Error bounds on the dipole moment μ_y of 1H-1,2,4-triazole

1H-1,2,4-Triazole, C₂H₃N₃, is the planar ring NH–N–CH–N–CH, numbered 1 to 5 in that order. The ring atoms lie on a circle in the yz plane, with z pointing from its centre to N1 and numbers increasing from +z towards +y, and outside bonds are radial. It has N1–N2 = 1.33, N2–C3 = 1.32, C3–N4 = 1.36, N4–C5 = 1.31, C5–N1 = 1.37, N–H = 1.01 and C–H = 1.09 Å. Ĥ is the Coulomb Hamiltonian of 6 π electrons (30 more are frozen) in 5 orbitals: π₁² π₂² π₃² of Hartree–Fock (RHF) in cc-pVDZ, and the 2 virtual π combinations closest to the STO-3G space. Its rounded integrals define a finite-basis problem, not the continuum one. Energies are in mEh, with totals counted from E(RHF) = −240.814 Eh. The Fock levels are π₁ −632 (39% on N1), π₂ −413 (46% on N4), π₃ −366 (37% on N2), π₄ 245 (34% on C5) and π₅ 326 (37% on C3). Percentages are uncertified weights of orbitals on atoms and, below, of vectors in excitations i → a of the RHF determinant (only the largest are listed).

ψ is the lowest of 50 ¹A′ states (in Cs), and A is the dipole moment μ_y, Σqy over all charges q, about the centre of nuclear charge (in D). Operators are projected on these states. Atomic orbitals are the valence STO-3G functions, projected on the active orbitals and Löwdin-orthogonalized. Enclose ⟨A⟩ in ψ from the means E, a and standard deviations σ, Δ of Ĥ, A in trial states φ: the normalized Møller–Plesset wavefunctions through a given order. A sharp floor under the second level may be used. Bounds are rounded outwards. Widths are taken from the printed bounds; other table entries, intermediate steps and diagnostics use unrounded values.

As an exception, ratios quoted in the text come from the printed numbers. Bounds on sin θ and the margin after ± are rounded up, and the worst-case cos θ down.

The one-electron matrix of A has the rounded eigenvalues −5.19, −3.43, −0.002, 3.15, 5.26, and the frozen electrons add −0.22. Filling the unrounded ones from either end with 3 pairs gives A₋ = −17.5 ≤ A ≤ A₊ = 16.7. Shell by shell, RHF gives −0.224 (frozen electrons) − 2×0.342 (π₁) + 2×1.137 (π₂) − 2×1.249 (π₃) ≈ −1.13. The determinant's Δ² = 2×2.51² (π₃ → π₄) + 2×1.82² (π₂ → π₅) + 2×1.05² (π₂ → π₄) + 2×0.844² (π₃ → π₅) + 2×0.371² (π₁ → π₅) + … ≈ 4.81², and its σ² = 218² is 18% π₃² → π₄², 14% π₁ π₃ → π₄ π₅ and 14% π₂ π₃ → π₄ π₅. The second ¹A′ level (42% π₂ → π₄), rounded down, is β = 270. A verified Cholesky factorization of Ĥ − β plus a rank-one term proves that only ψ lies below it (this step needs the whole matrix, and is not timed below).

Write ψ = φ cos θ + χ sin θ, with χ ⊥ φ. Any admixture of levels above β adds to the spread of φ's energy, so (Temple, Eckart) tan θ ≤ σ/(β − E), which for order 1 is 87.99/(270 + 44.6): at worst, sin θ = 0.2694 and cos θ = 0.9630. If B ⪰ 0 has mean b in φ, Cauchy–Schwarz gives ⟨B⟩ ≥ ⟨ψ|B|φ⟩²/b ≥ (b cos θ − Δ sin θ)²/b for a positive bracket (Weinhold). Here a = −1.12 and Δ = 4.382. For B = A + 17.5 the bracket is 16.38×0.9630 − 4.382×0.2694 = 14.59, so ⟨A⟩ ≥ −17.5 + 14.59²/16.38 ≈ −5. For B = 16.7 − A the bracket is 17.82×0.9630 − 4.382×0.2694 = 15.98, so ⟨A⟩ ≤ 16.7 − 15.98²/17.82 ≈ 2.4. Without Δ, the bound a ± (A₊ − A₋) sin θ = −1.12 ± 9.22 is 2.7 times as wide.

The same steps for each trial state, with the milliseconds taken to find it, give:
φ | dimension | ms | E | σ | a | Δ | sin θ ≤ | lower | upper
RHF | 1 | <0.1 | 0.0 | 218 | −1.13 | 4.81 | 0.629 | −11.8 | 10.2
order 1 | 28 | <0.1 | −44.6 | 88.0 | −1.12 | 4.38 | 0.270 | −4.5 | 2.4
order 2 | 50 | <0.1 | −52.0 | 40.8 | −1.06 | 4.23 | 0.126 | −2.4 | 0.3
order 3 | 50 | <0.1 | −53.6 | 19.7 | −1.03 | 4.16 | 0.0609 | −1.6 | −0.4
order 4 | 50 | <0.1 | −53.9 | 9.68 | −1.01 | 4.13 | 0.0299 | −1.28 | −0.75
order 6 | 50 | 0.1 | −54.0 | 2.32 | −1.01 | 4.11 | 0.00716 | −1.07 | −0.94
order 8 | 50 | 0.2 | −54.0 | 0.526 | −1.005 | 4.11 | 0.00163 | −1.019 | −0.991

The RHF value, −1.1302, is first excluded by order 6, and order 8 proves that correlation in this space raises ⟨A⟩ by 0.111 to 0.140 D. ⟨A⟩ is negative, as order 3 is the first to prove. The width at order 8 is 22% of 0.125, the distance from RHF's −1.130 to the uncertified true −1.005.

Diagonalization (uncertified) gives E₀ = −54.04 and ⟨A⟩ = −1.0051, and locates the slack. For some of the trial states, the table compares the bound on sin θ that an exact E₀ would allow with the true value, and then shows what the error χ is made of and how much it changes ⟨A⟩:
φ | E − E₀ | Eckart's √((E − E₀)/(β − E₀)) | true sin θ | χ | cosine of χ and (A − a)φ | linear term, sin 2θ ⟨χ, Aφ⟩ | ⟨A⟩ − a
order 1 | 9.5 | 0.18 | 0.11 | 86% doubles | 0.12 | 0.11 | 0.11
order 2 | 2.0 | 0.080 | 0.053 | 76% doubles | 0.12 | 0.054 | 0.053
order 3 | 0.46 | 0.038 | 0.025 | 69% doubles | 0.10 | 0.021 | 0.021
order 4 | 0.11 | 0.019 | 0.013 | 62% doubles | 0.070 | 0.0072 | 0.0072
order 6 | 0.0061 | 0.0044 | 0.0030 | 53% doubles | 0.014 | 0.00035 | 0.00035

At order 2, the bound on sin θ is 2.4 times the truth: it allows for an error only 324 above E₀, while the root-mean-square excitation is 775. For order 2, (A − a)φ is 95% singles and χ mainly doubles, and taking the two as parallel overstates the linear term 8.3-fold.

With order 8's sin θ ≤ 0.00163, other observables are bounded too:
observable | range | RHF | a | Δ | lower | upper
π population of C3, the number of electrons in its atomic orbital | [0, 2] | 1.0019 | 1.0197 | 0.604 | 1.0177 | 1.0217
N2–C3 π bond order, ½(u†v + v†u) summed over spin, for their atomic p_x orbitals u and v | [−1, 1] | 0.7858 | 0.7383 | 0.420 | 0.7369 | 0.7397